Delsarte–Yudin bounds for 42 particles on the sphere S² with the attractive–repulsive power law r³ − 5r

N = 42 classical particles lie on the unit sphere in ℝ³, and r is the chord between two. The energy E sums r³ − 5r over all 861 pairs, and E₀ is its minimum. Particles may coincide.

Bounds are rounded outwards (lower ones down, upper ones up). Gaps and the slack on the trial come from the printed bounds.

Write r³ − 5r as f(t), with t = x·y = 1 − r²/2. The zonal polynomials of S² are P₁ = t, P₂ = (3t² − 1)/2, P₃ = (5t³ − 3t)/2, P₄ = (35t⁴ − 30t² + 3)/8, P₅ = (63t⁵ − 70t³ + 15t)/8, … By the addition theorem, each structure factor S_k = 1 + (1/21) Σ_pairs P_k(t) is a sum of squares. For h = Σ c_k P_k,
E = 882 c₀ − 21 h(1) + Σ_pairs (f − h) + 21 Σ_(k≥1) c_k S_k,
so E₀ ≥ 882 c₀ − 21 h(1) if h ≤ f and c₁, c₂, … ≥ 0. Numerically f = −3.47 − 0.114 P₁ + 1.71 P₂ + 0.541 P₃ + 0.289 P₄ + 0.183 P₅ + 0.127 P₆ + … The negative P₁ term rules out h = f.

Linear programs find h, and interval arithmetic proves h ≤ f. The dual optimum (uncertified) gives a particle w partners at each contact point t, and its first negative S_k shows the least degree worth trying next.
degree | t (w) with w ≥ 0.01 | f(t) | lower bound | next S_k ≤ −0.002 (k ≤ 30) | seconds
1 | 0.167 (41) | −4.303 | −3706 | S₂ = −18 | <0.01
2 | 0.563 (41) | −3.857 | −3321 | S₃ = −15 | 0.03
3 | −0.258 (15), 0.679 (26) | −3.94, −3.492 | −3147.5 | S₄ = −7.9 | 0.03
4 | −0.012 (18.2), 0.755 (22.8) | −4.234, −3.157 | −3130.3 | S₅ = −8.9 | 0.04
5 | −0.475 (6.2), 0.223 (18.6), 0.812 (16.2) | −3.521, −4.296, −2.835 | −3101.2 | S₆ = −4.1 | 0.03
7 | −0.264 (10.1), 0.426 (19.5), 0.875 (11.4) | −3.93, −4.127, −2.375 | −3090.5 | S₈ = −9.7 | 0.05
9 | −0.409 (6), 0.114 (11.6), 0.577 (14.9), 0.9 (8.5) | −3.663, −4.297, −3.821, −2.147 | −3087.0 | S₁₀ = −5.8 | 0.04
12 | −0.61 (1.8), −0.329 (4.5), 0.03 (7.9), 0.405 (11.1), 0.716 (9.8), 0.92 (5.9) | −3.194, −3.818, −4.262, −4.156, −3.34, −1.936 | −3084.9 | S₁₃ = −1.8 | 0.05
30 | −0.621 (1.5), …, 0.546 (5.4), 0.721 (4.6), 0.792 (3.8), 0.926 (5) | −3.165, …, −3.899, −3.318, −2.957, −1.867 | −3084.6 | – | 0.1

The best of 300 descents has, numerically, the point group Cs and 23 kinds of site, with t from −0.991 to 0.937. Its S_k start 11, 0.052, 0.19, 0.031, 0.040, 0.053. Its verified energy gives −3084.6 ≤ E₀ ≤ −3068.9. Random positions average −2984.8, so the correlation energy (the amount that the upper bound saves) is 84.1. Relative to the correlation energy, the gap is 758% at degree 1, 300% at 2, 93% at 3, 73% at 4, 38% at 5, 26% at 7, 22% at 9, 19% at 12 and 19% at 30.

A short certificate is exactly
h = −3.5195 + 1.513 P₂ + 0.704 P₃ + 0.085 P₄ + 0.276 P₅ + 0.102 P₇ + 0.002 P₈ + 0.027 P₉,
with h ≤ f proved on 16 subintervals. It has h(1) = −0.8105 against f(1) = 0, so E₀ ≥ −3087.2. Its slack on the trial is 18.3. From unrounded values, the S_k supply 25.9% of that, including S₂ (9.1%) and S₃ (15.0%). The table shares out the rest, assigning the trial's pairs to the nearest local minimum of f − h.
t | P₂, P₃, P₄, P₅, P₇, P₈, P₉ | f | h | pairs | share of slack
−0.408 | −0.25, 0.442, −0.128, −0.26, −0.005, −0.259, 0.205 | −3.6650 | −3.6650 | 223 | 66.3%
0.124 | −0.477, −0.181, 0.318, 0.216, −0.235, 0.135, 0.24 | −4.2992 | −4.2992 | 224 | 1.1%
0.573 | −0.008, −0.389, −0.385, −0.085, 0.319, 0.141, −0.131 | −3.8314 | −3.8318 | 248 | 2.6%
0.9 | 0.715, 0.473, 0.208, −0.041, −0.368, −0.41, −0.37 | −2.1466 | −2.1471 | 166 | 4.1%

The same h gives E₀ ≥ −1.75975N² + 0.40525N for every N.
N | lower | upper
40 | −2799.4 | −2782.9
41 | −2941.6 | −2924.1
42 | −3087.2 | −3068.9
43 | −3236.4 | −3217.1
44 | −3389.1 | −3368.9